Exactly solvable pieces for the spin-1 Heisenberg model on the stacked trellis lattice, J = (−1, 1/2, 2/3, −1/2)

Spins 1 sit on the infinite stacked trellis lattice (identical layers directly above each other). Its 3D cell has two sites (A1, A2), and A1(1,0,0) is A1 shifted by (1,0,0) cells. Each cell's seven bonds form four symmetry classes:
class 1, J₁ = −1: A1–A1(1,0,0), A2–A2(1,0,0) (in a layer, making chains)
class 2, J₂ = 1/2: A1–A2, A1–A2(1,0,0) (in a layer, making chains)
class 3, J₃ = 2/3: A1–A2(0,1,0) (in a layer, making dimers)
class 4, J₄ = −1/2: A1–A1(0,0,1), A2–A2(0,0,1) (between layers, making chains)
H = Σ J Sᵢ·Sⱼ counts each bond once, with ħ = 1. Bound the ground-state energy per site, e.

Decimal bounds are rounded outwards (lower ones down, upper ones up). Gaps and percentages come from the printed numbers.

Let cₖ be the mean of ⟨S·S⟩ over class k. The classes have 1, 1, 1/2 and 1 bonds per site, so e = −c₁ + (1/2)c₂ + (1/3)c₃ − (1/2)c₄. An operator inequality on a small piece, averaged over its symmetry copies, constrains c₁, c₂, c₃ and c₄ in any state. Minimizing e under such constraints gives a lower bound. A piece's sites are numbered as listed, and a sum of spins shares its letter with its quantum number.

Single bonds allow −2 ≤ c₁, c₂, c₃, c₄ ≤ 1, so e ≥ −19/6, with the optimum c = (1, −2, −2, 1).

Stars.
(a) On the two-arm star {A1, A2, A2(0,1,0)}, K = S₂+S₃ and T = S₁+K give S₁·K = (1/2)T(T+1) − (1/2)K(K+1) − 1, with minimum −3 at (K, T) = (2, 1) (next −2 at (1, 0), then −1 at (1, 1) and (2, 2)). Its bonds 1–2 (class 2) and 1–3 (class 3) give c₂ + c₃ ≥ −3, which the last optimum's −4 violates.
(b) On the three-arm star {A1, A2, A2(1,0,0), A2(0,1,0)}, K = S₂+S₃+S₄ and T = S₁+K give S₁·K = (1/2)T(T+1) − (1/2)K(K+1) − 1, with minimum −4 at (K, T) = (3, 2) (next −3 at (2, 1), then −2 at (1, 0)). Its bonds 1–2, 1–3 (class 2) and 1–4 (class 3) give 2c₂ + c₃ ≥ −4, which the last optimum's −6 violates.
By c₁ ≤ 1, c₄ ≤ 1, (a) and (b), e = (−c₁) + (1/2)(−c₄) + (1/6)(c₂ + c₃) + (1/6)(2c₂ + c₃) ≥ −1 − 1/2 − 1/2 − 2/3 = −8/3, now at c = (1, −1, −2, 1).

Simplices gain nothing, as c = (1, −1, −2, 1) still satisfies the one inequality kept for these pieces: c₁ + 2c₂ ≥ −3, from equal weights on the triangle {A1, A2, A2(1,0,0)}.

Complete multipartite pieces gain nothing, as c = (1, −1, −2, 1) still satisfies all 5 inequalities kept for these pieces, which aren't listed here.

Pieces with weighted inner bonds.
(c) On the tailed triangle {A1, A2(0,1,0), A2, A2(1,0,0)}, K = S₃+S₄, L = S₂+K and T = S₁+L give 2S₁·L + S₃·S₄ = T(T+1) − L(L+1) + (1/2)K(K+1) − 4, with minimum −7 at (K, L, T) = (1, 2, 1) and (2, 3, 2) (next −6 at (0, 1, 0)). Its bonds 3–4 (class 1), 1–3, 1–4 (class 2) and 1–2 (class 3), counted with their weights, give c₁ + 4c₂ + 2c₃ ≥ −7, which the last optimum's −7 just meets.
They gain nothing, as c = (1, −1, −2, 1) still satisfies all 106 inequalities kept for these pieces. The others aren't listed here.

Trial states give upper bounds.
Put A2 down and A1 up in every cell. Then 0 of 2, 2 of 2, 1 of 1 and 0 of 2 bonds are antiparallel, so c = (1, −1, −1, 1) and e ≤ −7/3 < −2.3333.
On each antiparallel bond, with i up and j down, now apply exp(−2iθ SˣᵢSʸⱼ), and write s = sin θ, u = cos θ. These gates commute, and a partner of spin S shortens a site's mean spin by u^(2S). Summing 2S over a site's partners gives m = 6. With g = uᵐ⁻¹, a gated bond's ⟨S·S⟩ is multiplied by gᵢgⱼ + s(gᵢ + gⱼ), and any other's by u^(2S) for each partner that its ends don't share:
  c₁ = u⁸
  c₂ = −u¹⁰ − 2su⁵
  c₃ = −u¹⁰ − 2su⁵
  c₄ = u¹²
At s = 0.07, c ≈ (0.9805, −1.1140, −1.1140, 0.9710) and e ≤ −2.3943.

Each row keeps the pieces above it, except in the last column. Gaps run from the exact fractions above to the −2.3943 of the gated state, relative to its magnitude.
pieces added | inequalities kept for these pieces (the strongest for each left side) | e ≥ | gap | e ≥ from these and single bonds
single bonds | 8 | −3.1667 | 32% | −3.1667
stars | 36 | −2.6667 | 11% | −2.6667
simplices | 1 | −2.6667 | 11% | −3.1667
complete multipartite pieces | 5 | −2.6667 | 11% | −3.1667
pieces with weighted inner bonds | 106 | −2.6667 | 11% | −2.6667
The last column also rests on:
  for pieces with weighted inner bonds, e = (9/8)(−c₁) + (1/12)c₃ + (1/2)(−c₄) + (1/8)(c₁ + 4c₂ + 2c₃) ≥ −9/8 − 1/6 − 1/2 − 7/8 = −8/3
Of the inequalities kept in all rows together, 144 aren't printed above, as no bound in the table needs them.

So −2.6667 ≤ e ≤ −2.3943. The gated state leaves slack 0.0195 in c₁ ≤ 1, 0.0290 in c₄ ≤ 1, 0.7720 in (a) and 0.6580 in (b). Multiplied by 1, 1/2, 1/6 and 1/6, that is 7.2%, 5.3%, 47.2% and 40.3% of the gap of 0.2724. With e ≤ −2.3943, single bonds and the lettered inequalities force c₁ ≥ 0.757; c₂ ≤ −0.455; c₃ ≤ 0.318; c₄ ≥ 0.455.

Varying J₂ alone also uses:
  2c₂ ≥ −3, from equal weights on the two-arm star {A1, A2, A2(1,0,0)}
The bound is then a broken line:
J₂ | optimal c | e ≥
0 to 2/3 | (1, −1, −2, 1) | −13/6 − J₂
2/3 to 2 | (1, −3/2, −1, 1) | −11/6 − (3/2)J₂